A donor with three different masses

The masses along x, y and z are 1, 1.25 and 5/3. In effective atomic units H = ½p_x² + 0.4p_y² + 0.3p_z² − 1/r. Enclose E, the lowest level with even parity under x → −x, even parity under y → −y and odd parity under z → −z, in the 3D continuum.

Bounds are rounded outwards (lower ones down, upper ones up). Gaps and percentages come from the printed numbers.

Lowering every inverse mass to 0.6 leaves a Coulomb level with n = 2, so E ≥ −1/(2·0.6·2²) ≥ −0.2084. The kinetic energy contains 0.3(p_x² + p_y² + p_z²) and 0.1(p_x² + p_y²). Each can take part of the charge, as a Coulomb problem in 3 and 2 dimensions with n ≥ 2 and 1/2. Shares in the ratio 2.4 : 0.05 give E ≥ −1/4.9 ≥ −0.2041. From above, the trial function r e^(−λr) with nℓ, abs(m) = 2p, 0 has ⟨H⟩ = 0.36λ² − 0.5λ, and λ = 0.69 gives E ≤ −0.1736.

To prove E ≥ ε, show that H − ε has no negative eigenvalue. For a share t of the kinetic energy, write H − ε = [t(p² + λ²)/2 − 1/r] + W. The bracket is diagonal in the Sturmians, which are Coulomb functions with the common exponent λ and ⟨1/r⟩ = 1. Its entries are tλn − 1, with n = radial nodes + ℓ + 1, so only the first few are negative. W is a sum of squares ‖Xψ‖². Projecting each Xψ on a few Sturmians can only lower it, and leaves a finite matrix (Bazley–Fox).

Take t = 0.6, λ = 0.78 and ε = −0.1826, so that W = 0.2p_x² + 0.1p_y² + 0.00008. Drop the last term, which is positive. Let c₁ to c₈ be ψ's coefficients on (nℓ, abs(m)) = (2p, 0), (3p, 0), (4p, 0), (4f, 2), (4f, 0), (5p, 0), (5f, 2), (5f, 0). The bracket is nonnegative on all others, and on these it gives
  −0.064c₁² + 0.404c₂² + 0.872c₃² + 0.872c₄² + 0.872c₅² + 1.34c₆² + 1.34c₇² + 1.34c₈².
Projected on n ≤ 4, the term in p_x² adds
  0.05943(c₁ + (3/8)c₂ − (√10/10)c₃ − (√6/2)c₄ + (3√10/10)c₅ − (3√5/40)c₆ − (√3/4)c₇ + (3√5/20)c₈)²
  + 0.05850(c₂ − (√5/5)c₆ − (2√3/3)c₇ + (2√5/5)c₈)².
The term in p_y² adds
  0.02971(c₁ + (3/8)c₂ − (√10/10)c₃ + (√6/2)c₄ + (3√10/10)c₅ − (3√5/40)c₆ + (√3/4)c₇ + (3√5/20)c₈)²
  + 0.02925(c₂ − (√5/5)c₆ + (2√3/3)c₇ + (2√5/5)c₈)².
The sum has the diagonal 0.0251, 0.504, 0.881, 1.01, 0.952, 1.36, 1.47, 1.42. Eliminating c₈ down to c₁ gives the pivots 1.42, 1.47, 1.36, 0.951, 1.00, 0.880, 0.495, 0.014. With no negative pivots, E ≥ −0.1826.

Now every square is projected on n ≤ N + 1 and ℓ ≤ max ℓ + 1. The upper bound is Rayleigh–Ritz's on n ≤ N, with its own λ, and both are checked in interval arithmetic.
N | max ℓ | functions | λ | t | lower | upper | gap/binding | seconds, given λ
2 | 1 | 1 | 1 | 0.36 | −0.1805 | −0.1736 | 0.039 | 0.04
3 | 2 | 2 | 0.75 | 0.59 | −0.1781 | −0.1736 | 0.026 | 0.04
4 | 3 | 5 | 1.1 | 0.29 | −0.17655 | −0.17609 | 0.0026 | 0.07
6 | 5 | 14 | 1.1 | 0.29 | −0.176277 | −0.176176 | 5.7e-4 | 0.07
8 | 7 | 30 | 1.5 | 0.15 | −0.176213 | −0.1761956 | 9.9e-5 | 0.09
11 | 10 | 70 | 1.5 | 0.15 | −0.1761993 | −0.17619640 | 1.6e-5 | 0.1
15 | 11 | 154 | 2 | 0.088 | −0.17619706 | −0.176196540 | 3.0e-6 | 0.1
21 | 13 | 336 | 2 | 0.088 | −0.176196591 | −0.176196550 | 2.3e-7 | 0.4
The binding energy obeys 0.176196550 ≤ −E ≤ 0.176196591, and relative gaps use its lower end. The earlier lower bounds fall short of the best upper one by 18% (heaviest mass), 16% (split charge) and 3.6% (the worked projection).

At N = 11 and ε = −0.1761993, W = 0.425p_x² + 0.325p_y² + 0.225p_z² + 0.0074493. Without the term in p_x², the bound is −0.245; without p_y², the bound is −0.233; without p_z², the bound is −0.36.

Keeping only the lowest angular momenta, at N = 11 and the same λ, with t searched afresh:
max ℓ | its weight in ψ at N = 21 (uncertified) | lower | upper
1 | 0.9897 | −0.1795 | −0.1736
3 | 0.0102 | −0.176232 | −0.176158
5 | 9.2e-5 | −0.1761997 | −0.17619594
7 | 8.7e-7 | −0.1761993 | −0.17619639

The best Ritz function's moments (uncertified), with the first trial's in brackets, are ⟨1/r⟩ ≈ 0.352 (0.345), ⟨x²⟩ ≈ 3.82 (3.15), ⟨y²⟩ ≈ 3.28 (3.15), ⟨z²⟩ ≈ 8.08 (9.45), ⟨p_x²⟩ ≈ 0.0796 (0.0952), ⟨p_y²⟩ ≈ 0.0920 (0.0952) and ⟨p_z²⟩ ≈ 0.332 (0.286).

Varying the mass along z:
mass along z | binding at least | at most
0.5 | 0.08384 | 0.08385
7/6 | 0.14323 | 0.14325
5/3 | 0.17619 | 0.17620
7/3 | 0.21205 | 0.21206

The sector's lowest level of H + gp_z² is concave in g, and its slope is the mean ⟨p_z²⟩. So the chords between lower bounds at ±g and E ≤ −0.176196550 enclose that mean.
g | lower at g | lower at −g | mean ≥ | ≤
0.09 | −0.151457003 | −0.214358725 | 0.27 | 0.43
0.009 | −0.173270497 | −0.179249226 | 0.325 | 0.340
0.0009 | −0.175898433 | −0.176496014 | 0.3312 | 0.3328